A spin-1 Coulomb problem with Weyl spin–orbit coupling

In effective atomic units, H = ½p² + 1.5S·p − 1/r, with spin-1 matrices S. Enclose E, the lowest level with total angular momentum J = 1, in the 3D continuum.

Bounds are rounded outwards (lower ones down, upper ones up), and each ε up to which W ≥ 0 is proved is rounded down. Gaps and percentages come from the printed numbers.

Without the attraction, H₀ has the lowest band ½p² − √((1.5p_x)² + (1.5p_y)² + (1.5p_z)²). Its minimum is at |p| = 1.5, where the energy is E₀ = −1.5²/2 = −1.125.

Absorbing the coupling into a matrix gauge field costs at most (2.25 + 2.25)/2, so the diamagnetic inequality gives E ≥ −0.5 − 2.25 = −2.75. Giving 0.195p² to the attraction puts its lowest level in this sector, n = 1, at −0.5/0.39. Then the band of H₀ − 0.195p² starts at −1.5²/1.22 = −225/122. Together, E ≥ −3.1264. From above, the trial function e^(−λr) with nℓ = 1s has ⟨H⟩ = 0.5λ² − λ, and λ = 1 gives E ≤ −0.5.

To prove E ≥ ε, show that H − ε has no negative eigenvalue. For a share t of the kinetic energy, write H − ε = [t(p² + λ²)/2 − 1/r] + W. The bracket is diagonal in the Sturmians, which are Coulomb functions with the common exponent λ and ⟨1/r⟩ = 1, here times i^ℓ. Its entries are tλn − 1, with n = radial nodes + ℓ + 1, so only the first few are negative. If W ≥ 0, then W ≥ WP(PWP)⁻¹PW for any projector P (Aronszajn), and with P on a few Sturmians that leaves a finite matrix. For one function φ, with w = ⟨s, Wφ⟩ on each Sturmian s, the determinant changes sign, so that one negative eigenvalue is lifted, if ⟨φ, Wφ⟩ + Σw²/(tλn − 1) < 0. Sturmians left out of a table have w = 0.

Take t = 0.32, λ = 2.2 and ε = −2.43. Then the band of H₀ − 0.16p² starts at −1.5²/1.36 = −225/136. That is at least ε + tλ²/2 = −1.6556, so W ≥ 0. For the single Sturmian φ with nℓ = 1s,
  Wφ = [1.496/r + 0.01 + 1.5S·p]φ.
The table has each operator's element between s and φ at λ = 1. By scaling, w is their sum with the weights 0.01/2.2 ≈ 0.0045455 and 1.5, plus 1.496 for s = φ.
s (nℓ) | overlap | S·p | w | tλn − 1 | w²/(tλn − 1)
1s | 1 | 0 | 1.501 | −0.296 | −7.611
2s | −√2/2 | 0 | −0.003214 | 0.408 | 2.5e-5
2p | 0 | −1 | −1.500 | 0.408 | 5.515
The last column and ⟨φ, Wφ⟩ = 1.501 add up to −0.59 < 0. That lifts the bracket's only negative entry, so E ≥ −2.43.

A mixture φ = Σ c·s does better, at t = 0.28, λ = 2 and ε = −2.156. Then the band of H₀ − 0.14p² starts at −1.5²/1.44 = −1.5625. That covers ε + tλ²/2 = −1.596. With ⟨X⟩ for ⟨s, Xφ⟩ at λ = 2,
  w = ⟨s, Wφ⟩ = 1.44·n·c + 0.156⟨1⟩ + 1.5⟨S·p⟩.
s (nℓ) | c | ⟨1⟩ | ⟨S·p⟩ | w | tλn − 1 | w²/(tλn − 1)
1s | 15 | 7.500 | −9.000 | 9.270 | −0.44 | −195.3
2s | 0 | −4.691 | 0 | −0.7318 | 0.12 | 4.463
2p | 9 | 9.000 | −19.45 | −1.851 | 0.12 | 28.55
3s | −1 | −1.500 | 5.196 | 3.240 | 0.68 | 15.44
3p | 0 | −4.500 | 0 | −0.7020 | 0.68 | 0.72
3d | 3 | 4.5000 | −11.619 | −3.767 | 0.68 | 20.87
4s | 0 | 0.8660 | 0 | 0.1351 | 1.24 | 0.015
4p | 0 | 0 | 3.050 | 4.575 | 1.24 | 16.88
4d | 0 | −1.837 | 0 | −0.2866 | 1.24 | 0.066
Here Σ cw = 107.9 and the last column sums to −108.3. Their total is negative, so E ≥ −2.156.

Now P takes all Sturmians with n ≤ N. The upper bound is Rayleigh–Ritz's in the same shells, with its own λ, and both are checked in interval arithmetic.
N | functions | λ | t | lower | upper | gap/binding | seconds, given λ
1 | 1 | 2.2 | 0.32 | −2.43 | −0.5 | 1.9 | 0.008
2 | 3 | 2.1 | 0.29 | −2.23 | −1.69 | 0.55 | 0.008
3 | 6 | 2.1 | 0.27 | −2.142 | −2.064 | 0.079 | 0.007
5 | 12 | 2.1 | 0.265 | −2.1172 | −2.1126 | 0.0046 | 0.009
7 | 18 | 2.1 | 0.265 | −2.115672 | −2.11544 | 2.3e-4 | 0.01
10 | 27 | 2.1 | 0.265 | −2.11559760 | −2.1155952 | 2.4e-6 | 0.01
14 | 39 | 2.1 | 0.26 | −2.1155968451 | −2.1155968401 | 5.0e-9 | 0.009
The binding energy obeys 0.9905968401 ≤ E₀ − E ≤ 0.9905968451, and relative gaps use its lower end. The earlier lower bounds fall short of the best upper one by 64% (diamagnetic inequality), 102% (shared kinetic energy), 32% (one-function projection) and 4.1% (mixture).

Perturbation theory from −1/2 adds −2.25 (ℓ = 1) at second order. Its total, −2.750, is below the best lower bound by 64% of the binding energy.

At N = 7 and λ = 2.1, a small t leaves more Sturmians with tλn < 1, and a large t makes W ≥ 0 fail sooner:
t | 1/(tλ) | W ≥ 0 is proved up to ε = | lower
0.03 | 15.9 | −1.2260 | none found
0.07 | 6.80 | −1.3641 | −2.1240
0.1 | 4.76 | −1.4705 | −2.1172
0.265 | 1.80 | −2.1150 | −2.115672
0.53 | 0.898 | −3.5623 | −3.57

The best Ritz function's moments (uncertified), with the first trial's in brackets, are ⟨1/r⟩ ≈ 1.39 (1.00), ⟨r⟩ ≈ 1.01 (1.50) and ⟨S·p⟩ ≈ −1.89 (0). The weights of ℓ = 0, 1 and 2 are 0.4610, 0.4390 and 0.1000.

Other levels, bounded the same way:
sector | level | lower | upper | level − E ≥ | ≤
J = 2 | 1 | −1.63427 | −1.63426 | 0.48132 | 0.48134
J = 3 | 1 | −1.48232 | −1.48231 | 0.63327 | 0.63329

The sector's lowest level of H + gS·p is concave in g, and its slope is the mean ⟨S·p⟩. So the chords between lower bounds at ±g and E ≤ −2.1155968401 enclose that mean.
g | lower at g | lower at −g | mean ≥ | ≤
0.4 | −2.9498079070 | −1.4372739867 | −2.09 | −1.69
0.04 | −2.1920361538 | −2.0407138538 | −1.911 | −1.872
0.005 | −2.1250666860 | −2.1061513212 | −1.8940 | −1.8891